Entropy of a five-state model with exclusions on the square lattice

Each site of the infinite square lattice is in one of the states a, b, c, d, e. Nearest neighbours must form one of the pairs aa, ab, ac, bb, bc, cd, ce, in either order. All allowed configurations have weight 1. Bound κ = lim Z^(1/N), where Z sums these weights on a rectangle of N sites with free boundaries. The entropy per site is ln κ.

Bounds are rounded outwards (lower ones down, upper ones up). Gaps and percentages come from the printed numbers.

Let λₙ and μₙ be the growth factors of Z per row on an open strip and on a cylinder, with rows of n sites. Building Z column by column instead uses a matrix S that is symmetric, because the weights are mirror symmetric. Rayleigh's principle for S, with half of a strip as trial vector, gives κ^(n−m) ≥ λₙ/λₘ for odd m < n, and tr Sⁿ gives κⁿ ≤ μₙ for even n (Calkin–Wilf).

Each growth factor is the top eigenvalue of a transfer matrix T. Rows equivalent under spatial symmetry, exchanging d with e or exchanging a with b form one class, as do those joined by a slash, which continue alike. Entry (i, j) sums the weights of all rows of class j that can follow one of class i. Rows that are forbidden, or that nothing can follow, are left out.

Strip of 1, on a, c, d: T = [2 1 0; 2 0 2; 0 1 0] has the characteristic factor x³ − 2x² − 4x + 4, so λ₁ ≈ 2.9032.
Strip of 2, on aa/ab, ac, cd: T = [4 4 0; 4 2 2; 0 2 2] has the characteristic factor x³ − 8x² + 32, so λ₂ ≈ 7.4186. Closing it changes nothing, so μ₂ = λ₂.
Strip of 3, on aaa/aab/aba, aac/abc, aca/acb, acd, cac, cdc, dcd/dce: T = [8 8 4 0 2 0 0; 8 4 4 4 0 0 0; 8 8 0 0 2 2 0; 0 4 0 0 2 2 0; 8 0 4 8 0 0 4; 0 0 4 8 0 0 4; 0 0 0 0 2 2 0] maps (29, 24, 25, 8, 21, 9, 3) to (566, 460, 484, 156, 408, 176, 60), so 460/24 ≤ λ₃ ≤ 60/3. Numerically, λ₃ ≈ 19.384.
Cylinder of 3, on aaa/aab, aac/abc: T = [8 12; 8 8], so μ₃ = 8 + 4√6 ≈ 17.798.
Strip of 4, on aaaa/aaab/aaba/aabb/abab/abba, aaac/aabc/abac/abbc, aaca/aacb/abca/abcb, aacd/abcd, acac/acbc, acdc, caac/cabc, cacd, cdcd/cdce: T = [16 16 16 0 8 0 4 0 0; 16 8 16 8 4 0 0 4 0; 16 16 8 0 4 4 4 0 0; 0 8 0 0 4 4 4 0 0; 16 8 8 8 4 4 0 4 4; 0 0 8 8 4 4 0 4 4; 16 0 16 16 0 0 0 0 0; 0 8 0 0 4 4 0 4 4; 0 0 0 0 4 4 0 4 4] maps (39, 32, 33, 10, 28, 11, 26, 9, 4) to (1992, 1636, 1660, 516, 1432, 552, 1312, 464, 208), so 552/11 ≤ λ₄ ≤ 208/4. Numerically, λ₄ ≈ 50.888.
Cylinder of 4, on aaaa/aaab/aabb/abab, aaac/aabc/abac, acac/acbc, acdc, cdcd/cdce: T = [16 32 8 0 0; 16 24 4 4 0; 16 16 4 8 4; 0 8 4 8 4; 0 0 4 8 4] maps (36, 30, 26, 9, 4) to (1744, 1436, 1248, 432, 192), so 1436/30 ≤ μ₄ ≤ 1744/36. Numerically, μ₄ ≈ 48.097.

Each eigenvalue lies between a Rayleigh quotient and the largest ratio (Tv)ᵢ/vᵢ of a positive vector (Collatz–Wielandt), and what follows uses those enclosures unrounded, or the exact values. The table takes the best m, and gives the least gap so far in ln κ over the entropy, Δ ≈ 0.966 per site. The time at n = 5 includes finding μ₅.
n | m | κ ≥ | κ ≤ | gap/Δ | time
2 | 1 | 2.5552 | 2.7238 | 6.6% | <0.01 s
3 | 1 | 2.5839 | – | 5.5% | <0.01 s
4 | 3 | 2.6252 | 2.6335 | 0.33% | 0.02 s
5 | 3 | 2.6265 | – | 0.28% | 0.07 s
6 | 5 | 2.62841 | 2.62899 | 0.023% | 0.6 s
7 | 5 | 2.62847 | – | 0.020% | 0.6 s
8 | 7 | 2.628560 | 2.628612 | 0.0020% | 13 s

Parity matters here: μ₃^(1/3) = 2.611 is below κ. In ln κ, the row n = 4 lies 0.13% of Δ below the best lower bound and 0.19% above the best upper one, whereas the naive λ₄^(1/4) = 2.671 lies 1.7% above the upper. The trial vector may also weight the states a, b, c, d, e along each side of the strip: (5, 5, 4, 2, 2) lifts √(λ₃/λ₁) from 2.58394 to 2.62826, and (4, 3, 3, 0, 2) lifts √(λ₅/λ₃) from 2.626544 to 2.628561.

Altogether 2.628561 ≤ κ ≤ 2.628612, so 0.966436 ≤ ln κ ≤ 0.966456. Averaging each interaction independently, like Pauling, gives κ ≈ 5 × (12/25)² = 1.1520, whose logarithm lies 85% of Δ below the lower bound.